Sturmian bounds for He₂H₂⁵⁺ as a piece of the body-centred cubic lattice

Nuclei 1–4, of charges 2, 1, 1, 2, are fixed at (0,0,1), (1,1,0), (1,1,2) and (2,2,1), in units of 1.5/√3. An electron in ℝ³, at distances r₁, …, r₄ from them, has H = −½Δ − 2/r₁ − 1/r₂ − 1/r₃ − 2/r₄ in atomic units. We enclose its ground energy E.

Bounds are rounded outwards (lower ones down, upper ones up), and the ratios Mv/v up for E's lower bound and down for its upper one. Gaps and percentages of −E come from the printed bounds.

The point group D₂h makes the sites within {1,4} and {2,3} equivalent. The table gives the distances Rᵢⱼ, the potential of the other charges Zⱼ, and ⟨H⟩ (rounded up) in each nucleus's own 1s orbital. Distances, overlaps and matrices are shown rounded, but used unrounded.
site | to 1 | to 2 | to 3 | to 4 | Σ Zⱼ/Rᵢⱼ | 1s energy
1 | 0 | 1.5 | 1.5 | 2.45 | 2.15 | −4.13
2 | 1.5 | 0 | 1.73 | 1.5 | 3.24 | −3.36
Site 1 gives E ≤ −4.13, and merging all 6 units of charge gives E ≥ −18.

In the inner product of −½Δ + k²/2, k/rᵢ = Σₙ Pᵢₙ/n, where Pᵢₙ projects on the n² Sturmians of shell n about site i (hydrogen orbitals, all with exponent k). So H ≥ −k²/2 exactly when K = Σ ZᵢPᵢₙ/n is at most k (Birman–Schwinger). Past shell N, replacing 1/n by 1/(N+1) raises K and gives a lower bound on E, while replacing it by 0 gives an upper bound. As Σₙ Pᵢₙ = 1, either leaves a finite matrix.

For N = 1, K ≤ 3 + ½Σ ZᵢPᵢ₁, and that sum's nonzero eigenvalues are those of Mᵢⱼ = S(Rᵢⱼ)Zⱼ, with the overlap S(R) = (1+kR)e^(−kR). For a positive v, the top one lies between the least and greatest (Mv)ᵢ/vᵢ (Collatz–Wielandt). At k = 4.1, S(1.5) = 0.015, S(1.73) = 0.0067 and the rest are under 0.0005. Here are M, with its columns summed over equivalent sites, and a v:
M | 1,4 | 2,3 | v | Mv/v
1 | 2.001 | 0.031 | 1 | 2.032
2 | 0.061 | 1.007 | 1 | 1.068
So K ≤ 3 + 2.032/2 ≤ 4.1, and E ≥ −8.405.
For the upper bound, K ≥ Σ ZᵢPᵢ₁. At k = 2.2, S(1.5) = 0.159, S(1.73) = 0.106 and S(2.45) = 0.029. Here are M, with its columns summed over equivalent sites, and a v:
M | 1,4 | 2,3 | v | Mv/v
1 | 2.058 | 0.317 | 2 | 2.216
2 | 0.634 | 1.106 | 1 | 2.375
So K reaches 2.216 ≥ 2.2, and E ≤ −2.42.

For N = 2, K ≤ 2 + Σ Zᵢ(2Pᵢ₁/3 + Pᵢ₂/6). The ground state is positive, hence symmetric, which leaves 6 functions: the 1s, the 2s and the 2p that points away from the centroid, each summed over equivalent sites and divided by the root of their number. With w = kR, overlaps along a bond are e^(−w) times −2w²/3 (1s, 2s), 1+w−2w²/3+w³/3 (2s, 2s), 2w(1+w)/3 (1s, facing 2p), w(1+w−w²)/3 (2s, facing 2p), 1+w−w³/3 (parallel 2pσ) and 1+w+w²/3 (2pπ). At k = 3.4, let G be the Gram matrix, and d be 3.4 − 2 divided by 2Zᵢ/3 or Zᵢ/6. Then G ≤ diag(d) proves K ≤ k.
G | 1s on 1,4 | 2s on 1,4 | 2p on 1,4 | 1s on 2,3 | 2s on 2,3 | 2p on 2,3 | d
1s on 1,4 | 1.002 | −0.011 | −0.013 | 0.074 | −0.211 | −0.146 | 1.05
2s on 1,4 | −0.011 | 1.038 | 0.040 | −0.211 | 0.402 | 0.238 | 4.2
2p on 1,4 | −0.013 | 0.040 | 1.044 | −0.206 | 0.337 | 0.304 | 4.2
1s on 2,3 | 0.074 | −0.211 | −0.206 | 1.019 | −0.064 | −0.075 | 2.1
2s on 2,3 | −0.211 | 0.402 | 0.337 | −0.064 | 1.144 | 0.151 | 8.4
2p on 2,3 | −0.146 | 0.238 | 0.304 | −0.075 | 0.151 | 1.169 | 8.4
diag(d) − G has the positive pivots 0.0477, 3.16, 3.15, 0.932, 5.98 and 6.41, so E ≥ −5.78.

More shells, with k tuned, give these bounds in interval arithmetic. Only functions invariant under D₂h are needed, as the ground state is positive.
N | functions | tail 6/(N+1) | lower | upper | gap/(−E) | time
1 | 2 | 3 | −8.01 | −2.47 | 124% | 10 ms
2 | 6 | 2 | −5.65 | −3.25 | 54% | 10 ms
3 | 14 | 3/2 | −4.88 | −3.96 | 21% | 10 ms
4 | 26 | 6/5 | −4.66 | −4.26 | 8.9% | 10 ms
6 | 68 | 6/7 | −4.54 | −4.40 | 3.1% | 20 ms
8 | 140 | 2/3 | −4.509 | −4.447 | 1.4% | 30 ms
12 | 406 | 6/13 | −4.494 | −4.471 | 0.51% | 0.1 s
16 | 888 | 6/17 | −4.4888 | −4.4787 | 0.23% | 0.9 s
20 | 1650 | 2/7 | −4.4871 | −4.4813 | 0.13% | 3.2 s
From N = 12 to 20 the gap falls like N^−2.7. The upper bound passes site 1's −4.13 by N = 4. An uncertified Ritz calculation in 226 Gaussians gives −4.4848.

A cut only misprices the weight beyond it. Here, uncertified, are the N = 20 trial state's weights ⟨Pᵢₙ⟩ in percent, the Gaussians' ⟨1/rᵢ⟩ = −∂E/∂Zᵢ, and the same derivative of the N = 2 lower bound.
site | n=1 | 2 | 3 | 4 | 5 | n>5 | ⟨1/rᵢ⟩ | at N=2
1 | 33.5 | 16.0 | 15.8 | 14.2 | 8.3 | 12.2 | 1.08 | 2.10
2 | 12.7 | 28.5 | 31.1 | 14.7 | 4.2 | 8.8 | 0.860 | 1.12
So ⟨−½Δ⟩ ≈ −4.485 + 4×1.08 + 2×0.860 ≈ 1.6. Cutting only some sites from 16 shells to 2 drops the lower bound from −4.489 to −5.062 for {1,4} (13% of −E) and −4.714 for {2,3} (5.0%).

Multiplying every length by t, at N = 16, with the nuclear repulsion U ≥ 7.543/t:
t | E | gap/(−E) | E + U at least
0.25 | [−10.3409, −10.3386] | 0.022% | 19.8
0.5 | [−7.0463, −7.0428] | 0.050% | 8.03
0.75 | [−5.4294, −5.4237] | 0.11% | 4.62
1 | [−4.4888, −4.4787] | 0.23% | 3.05
1.25 | [−3.901, −3.882] | 0.49% | 2.13
1.5 | [−3.526, −3.495] | 0.89% | 1.50
2 | [−3.117, −3.054] | 2.1% | 0.654
E rises with t (Lieb–Simon), so each row's lower bound holds out to the next, starting from −18 at t = 0. That keeps E + U above He⁺'s −2 for all t ≤ 2.